The ground-state spin of Mn₄Fe₄ as a doubly bridged double cubane

Sites 1, 2, 7, 8 are Mn³⁺ (s = 2); sites 3, 4, 5, 6 are Fe³⁺ (s = 5/2). H = Σ J Sᵢ·Sⱼ over 14 bonds (model values, cm⁻¹):
J = 20 on 3–4, 3–6, 4–5, 5–6
J = 10 on 1–2, 1–3, 1–4, 2–3, 2–4, 5–7, 5–8, 6–7, 6–8, 7–8
Without diagonalizing, which total spin from 0 to 18 has the least energy E(S)? M is the total Sᶻ.

Bounds are rounded outwards (lower ones down, upper ones up). Differences and the percentage come from the printed bounds.

Lieb–Mattis fails on the loop 1–2–3–1, with its 3 antiferromagnetic bonds. A best collinear state turns 2, 3, 5, 7 down and frustrates 1–4, 2–3, 5–7, 6–8, for an energy −980 + 2×200 = −580 and |M| = 0.

S(A) sums the spins on the sites A, and a ⊗ b → c gives the sizes of two spins and of their sum. In a coupled state Sᵢ acts as gᵢS(A) (projection theorem), with g = 1 at first. Joining A to B adds the energy K times the product S(A)·S(B), where K = Σ J gᵢgⱼ over the bonds between them:
  Align S(3,5) to 5: g = 1/2.
  Align S(4,6) to 5: g = 1/2.
  S₁ with S₂, 2 ⊗ 2 → 0: product (0 − 6 − 6)/2 = −6, K = 10, energy −60.
  S₇ with S₈, 2 ⊗ 2 → 0: product (0 − 6 − 6)/2 = −6, K = 10, energy −60.
  S(3,5) with S(4,6), 5 ⊗ 5 → 0: product (0 − 30 − 30)/2 = −30, K = 4×20×(1/2)×(1/2) = 20, energy −600.
So min E ≤ −2×60 − 600 = −720, with S = 0. DMRG finds nothing lower, which leaves E(0) ≤ −720. Any sector with a lower bound above that is out.

Split H − 20M into solvable pieces, whose minima add up to a lower bound. M′ is a piece's own M:
  10 S₃·S₆ is least at 5/2 ⊗ 5/2 → 0: 10×(−8.75) = −87.5; likewise S₄·S₅
  5 S(1,2,3,4)² − 20M′ is least at spin 1: 5×2 − 20×1 = −10; likewise S(5,6,7,8)²
  10 S(3,5)·S(4,6) is least at 5 ⊗ 5 → 0: 10×(−30) = −300
Bonds in several pieces get their full J: 2×10 = 20 on 3–4, 3–6 (and bonds equivalent by symmetry). The pieces' fields total 20 on every site. Subtract the squares' s(s+1) terms, 295. The sum is −2×87.5 − 2×10 − 300 − 295 = −790, so at M = S, E(S) ≥ −790 + 20S. That reaches −720 at S ≈ 3.50, and excludes S ≥ 4.

A moment bound minimizes ⟨H⟩ requiring only ⟨O†O⟩ ≥ 0 for spin polynomials O of a given degree (at degree 3, scalars and vectors on connected sites), and that S² acts as S(S+1) in the moments used. Optimality adds two facts about a sector's lowest state: ⟨[H, Sᵢ·Sⱼ×Sₖ]⟩ = 0, and ⟨[O, [H, O]]⟩ ≥ 0 for O = Σ c Sᵢ·Sⱼ. Certified bounds on E(S) (costs are for S = 0), with a dash where one wasn't run:
S | multiplets | degree 1 (7 moments, <0.1 s) ≥ | degree 2 (67, <0.1 s) ≥ | + optimality (67, <0.1 s) ≥ | + degree 3 (278, 0.8 s) ≥ | trial ≤
0 | 1650 | −820.01 | −720.01 | −720.01 | −720.01 | −720.00
1 | 4735 | −815.01 | −713.66 | −713.54 | −713.20 | −711.46
2 | 7221 | −805.01 | −702.26 | – | – | –
3 | 8844 | −790.01 | −685.79 | – | – | –
The spins not listed are already excluded.

Degree 1 removes none; degree 2 removes S = 1, 2 and 3. E(0) is enclosed to 0.01 cm⁻¹ (0.0014% of 720). So the ground state has S = 0, as the collinear state suggests. The lowest level of another spin lies between −713.2 + 720 = 6.8 and −711.46 + 720.01 = 8.55 cm⁻¹ higher.

Uncertified, symmetrized ⟨Sᵢ·Sⱼ⟩ at S = 0 in the last relaxation (trial state in brackets), for one bond of each symmetry class: −6.00 (−6.00) on 1–2, 0.00 (0.00) on 1–3, −7.50 (−7.50) on 3–4, −7.50 (−7.50) on 3–6.